Building Bazley's bound for ¹A₁, ³B₂ and ¹B₂ in two electrons on charges 3/2, 1 and 3/2 (isosceles triangle with apex angle 120°, R = 2.5 bohr)

Two electrons move in the continuum around fixed point charges: X(1) and X(3) are each a distance R from X(2), at an angle of 120°, where R = 2.5. In atomic units Ĥ = h₁ + h₂ + 1/r₁₂, with h = −∇²/2 − (3/2)/r_X(1) − 1/r_X(2) − (3/2)/r_X(3). Energies omit the Coulomb energy among the centres, 2·(3/2)/2.5 + (9/4)/4.33 ≈ 1.720. The point group is C2v, with X(1) at (0, 2.17, −0.31), X(2) at (0, 0, 0.94) and X(3) at (0, −2.17, −0.31). In each of the sectors ¹A₁ (totally symmetric), ³B₂ (transforming like y) and ¹B₂, the levels are E₀ ≤ E₁ ≤ …, with each multiplet counted once. Which configurations carry the lower bound on E₀?

Bounds are rounded outwards (lower ones down, upper ones up), and M's diagonal is rounded up with a margin. Gaps and percentages come from the printed numbers.

The states of h below −0.375 are counted by the eigenvalues above 1 of its Birman–Schwinger kernel. Expanding that in 1518 Sturmians, with a bound on the rest, shows that eigenvalue number 30 is at most 0.986, so there are only 29: 12×a₁ + 8×b₂ + 6×b₁ + 3×a₂. Gaussian orbitals |i⟩ approximate those, and 3×b₁ + 5×a₁ + 3×b₂ + a₂ more, marked °, allow for correlation. Bounds on their residuals prove h ≥ Σ eᵢ|i⟩⟨i| − 0.375(1 − P), where P projects on all 41. These are the main ones used below, with their radius about the centre of charge, their mean inverse distance from each kind of centre (which shows where they sit) and their e:

orbital | √⟨r²⟩ | ⟨1/r_X(1)⟩ | ⟨1/r_X(2)⟩ | e
1a₁ | 2.10 | 0.75 | 0.59 | −1.9627
1b₂ | 2.36 | 0.89 | 0.42 | −1.8679
2a₁ | 2.00 | 0.56 | 1.00 | −1.4881
3a₁ | 2.6 | 0.40 | 0.43 | −1.0335
2b₂ | 3.1 | 0.39 | 0.42 | −0.8630
4a₁ | 3.8 | 0.31 | 0.35 | −0.8347
3b₂ | 4.4 | 0.33 | 0.27 | −0.7489
9a₁ | 6.6 | 0.19 | 0.21 | −0.4758
7b₂ | 7.4 | 0.19 | 0.18 | −0.4280
15a₁° | 4.4 | 0.52 | 0.43 | −0.1963
10b₂° | 4.9 | 0.42 | 0.37 | −0.1687

Without repulsion a configuration has its bare energy, the sum of its e. A state with an electron outside P is only known to lie above −1.9627 − 0.375 = −2.3377, a ceiling on every bound from these orbitals. Bazley's projection restores part of the repulsion: by Cauchy–Schwarz, 1/r₁₂ is at least the operator that is (Q r₁₂ Q)⁻¹ on a set Q of configurations and 0 elsewhere, so that replacement lowers every level. A bound is set either by an eigenvalue of the matrix inside Q or by something left outside. Q starts from the lowest configuration. Each later step adds the lowest one outside if that holds the bound down, and otherwise the one that gains most at that step. The first few give a certificate: with their bare energies D on a diagonal and a rounded matrix M ≥ Q r₁₂ Q, completing squares in D + M⁻¹ − x leaves as many negative ones as there are eigenvalues below x. That is done with the exact M⁻¹ and shown rounded, without terms under 0.0005, and rounding M and x can leave it a little below the table's row for the same configurations. The conclusions use each table's last row, and not these short certificates.

¹A₁ has 17·18/2 (a₁⊗a₁) + 11·12/2 (b₂⊗b₂) + 9·10/2 (b₁⊗b₁) + 4·5/2 (a₂⊗a₂) = 274 configurations. From above, 256 correlated Gaussians give −3.5715, which leaves 0.3539 to recover from bare (1a₁)².

added to Q | its bare energy | bound set by | E₀ ≥ | recovered
(1a₁)² | −1.9627 − 1.9627 = −3.9254 | (1b₂)² | −3.7358 | 53.6%
(1b₂)² | −1.8679 − 1.8679 = −3.7358 | Q's matrix | −3.5896 | 94.9%
1a₁ 2a₁ | −1.9627 − 1.4881 = −3.4508 | Q's matrix | −3.5873 | 95.5%
1a₁ 4a₁ | −1.9627 − 0.8347 = −2.7974 | Q's matrix | −3.5851 | 96.2%
1a₁ 3a₁ | −1.9627 − 1.0335 = −2.9962 | Q's matrix | −3.5837 | 96.6%
1a₁ 15a₁° | −1.9627 − 0.1963 = −2.1590 | Q's matrix | −3.5829 | 96.8%
1a₁ 9a₁ | −1.9627 − 0.4758 = −2.4385 | Q's matrix | −3.5821 | 97.0%
all 274 |  | Q's matrix | −3.5783 | 98.1%

For the first three, with x = −3.589:

rows of M | rows of M⁻¹, to four decimals | diagonal of D + M⁻¹ − x
2.66  −1.14  0.29 | 0.4535  0.1842  0.0133 | 0.1171
−1.14  2.87  −0.89 | 0.1842  0.4677  0.1487 | 0.3209
0.29  −0.89  2.44 | 0.0133  0.1487  0.4625 | 0.6007

The quadratic form is about 0.601(v₃ + 0.022v₁ + 0.248v₂)² + 0.284(v₂ + 0.637v₁)² + 0.0015v₁². Outside Q nothing is below 1a₁ 3a₁ at −2.9962, so E₀ ≥ −3.589, against the table's −3.5873. Ignoring everything outside Q, (1a₁)² alone, with its own ⟨r₁₂⟩, would give the false −3.9254 + 1/2.652 ≈ −3.548. Using only M's diagonal would give −3.549, which is 0.0225 above the upper bound.

³B₂ has 17·11 (a₁⊗b₂) + 9·4 (b₁⊗a₂) = 223 configurations. From above, 256 correlated Gaussians give −3.5582, which leaves 0.2724 to recover from bare 1a₁ 1b₂.

added to Q | its bare energy | bound set by | E₀ ≥ | recovered
1a₁ 1b₂ | −1.9627 − 1.8679 = −3.8306 | Q's matrix | −3.5760 | 93.5%
1b₂ 2a₁ | −1.8679 − 1.4881 = −3.3560 | Q's matrix | −3.5716 | 95.1%
1b₂ 3a₁ | −1.8679 − 1.0335 = −2.9014 | Q's matrix | −3.5697 | 95.8%
1a₁ 3b₂ | −1.9627 − 0.7489 = −2.7116 | Q's matrix | −3.5684 | 96.3%
1b₂ 4a₁ | −1.8679 − 0.8347 = −2.7026 | Q's matrix | −3.5679 | 96.4%
1a₁ 10b₂° | −1.9627 − 0.1687 = −2.1314 | Q's matrix | −3.5674 | 96.6%
1a₁ 7b₂ | −1.9627 − 0.4280 = −2.3907 | Q's matrix | −3.5668 | 96.8%
all 223 |  | Q's matrix | −3.5641 | 97.8%

For the first three, with x = −3.572:

rows of M | rows of M⁻¹, to four decimals | diagonal of D + M⁻¹ − x
3.94  −0.72  −0.38 | 0.2675  0.0589  0.0300 | 0.0089
−0.72  3.25  0.04 | 0.0589  0.3207  0.0029 | 0.5367
−0.38  0.04  3.31 | 0.0300  0.0029  0.3055 | 0.9761

The quadratic form is about 0.976(v₃ + 0.031v₁ + 0.003v₂)² + 0.537(v₂ + 0.110v₁)² + 0.0015v₁². Outside Q nothing is below 1a₁ 2b₂ at −2.8257, so E₀ ≥ −3.572, against the table's −3.5697.

¹B₂ has 17·11 (a₁⊗b₂) + 9·4 (b₁⊗a₂) = 223 configurations. From above, 256 correlated Gaussians give −3.1802, which leaves 0.6504 to recover from bare 1a₁ 1b₂.

added to Q | its bare energy | bound set by | E₀ ≥ | recovered
1a₁ 1b₂ | −1.9627 − 1.8679 = −3.8306 | 1b₂ 2a₁ | −3.3560 | 73.0%
1b₂ 2a₁ | −1.8679 − 1.4881 = −3.3560 | Q's matrix | −3.2413 | 90.6%
1a₁ 3b₂ | −1.9627 − 0.7489 = −2.7116 | Q's matrix | −3.2358 | 91.5%
1b₂ 4a₁ | −1.8679 − 0.8347 = −2.7026 | Q's matrix | −3.2314 | 92.1%
1a₁ 10b₂° | −1.9627 − 0.1687 = −2.1314 | Q's matrix | −3.2300 | 92.3%
1a₁ 7b₂ | −1.9627 − 0.4280 = −2.3907 | Q's matrix | −3.2276 | 92.7%
1b₂ 15a₁° | −1.8679 − 0.1963 = −2.0642 | Q's matrix | −3.2259 | 93.0%
all 223 |  | Q's matrix | −3.2028 | 96.5%

For the first three, with x = −3.237:

rows of M | rows of M⁻¹, to four decimals | diagonal of D + M⁻¹ − x
1.652  −0.535  −0.319 | 0.6567  0.1355  0.0388 | 0.0631
−0.535  2.513  0.279 | 0.1355  0.4287  −0.0172 | 0.3097
−0.319  0.279  4.429 | 0.0388  −0.0172  0.2297 | 0.7551

The quadratic form is about 0.755(v₃ + 0.051v₁ − 0.023v₂)² + 0.309(v₂ + 0.441v₁)² + 0.0010v₁². Outside Q nothing is below 1b₂ 3a₁ at −2.9014, so E₀ ≥ −3.237, against the table's −3.2358.

Taking out of the full Q every configuration with an orbital of one symmetry lowers the bounds by:

orbitals | ¹A₁ | ³B₂ | ¹B₂
a₁ | 0.3471 (to bare (1a₁)²) | 0.2665 (to bare 1a₁ 1b₂) | 0.6278 (to bare 1a₁ 1b₂)
b₂ | 0.1575 (to bare (1b₂)²) | 0.2665 (to bare 1a₁ 1b₂) | 0.6278 (to bare 1a₁ 1b₂)
b₁ | 0.0007 | 0.0002 | 0.0045
a₂ | under 0.0001 | 0.0002 | 0.0045

The full bounds took 24 s. In the vector that attains each (uncertified), the slack comes from the projected repulsion and from replacing h by e. Those two parts reach from the unrounded bound up to that vector's own true energy, and so need not add up to the gap to the Gaussians' upper bound. That gap is also given relative to the ionization energy (the ion's ground energy, from a separate trial function, less this level's upper bound: −1.960 + 3.571 = 1.611 for ¹A₁, −1.960 + 3.558 = 1.598 for ³B₂, −1.960 + 3.180 = 1.220 for ¹B₂).

sector | leading weights | true − projected repulsion | ⟨h₁ + h₂⟩ − bare | gap
¹A₁ | (1a₁)² 0.672, (1b₂)² 0.308, 1a₁ 2a₁ 0.015 | 0.2793 − 0.2776 = 0.0017 | 0.0054 | 0.0068 (0.42%)
³B₂ | 1a₁ 1b₂ 0.984, 1b₂ 2a₁ 0.013, 1b₂ 3a₁ 0.00097 | 0.2583 − 0.2577 = 0.0006 | 0.0054 | 0.0059 (0.37%)
¹B₂ | 1a₁ 1b₂ 0.774, 1b₂ 2a₁ 0.204, 1a₁ 3b₂ 0.0082 | 0.5251 − 0.5038 = 0.0213 | 0.0071 | 0.0226 (1.9%)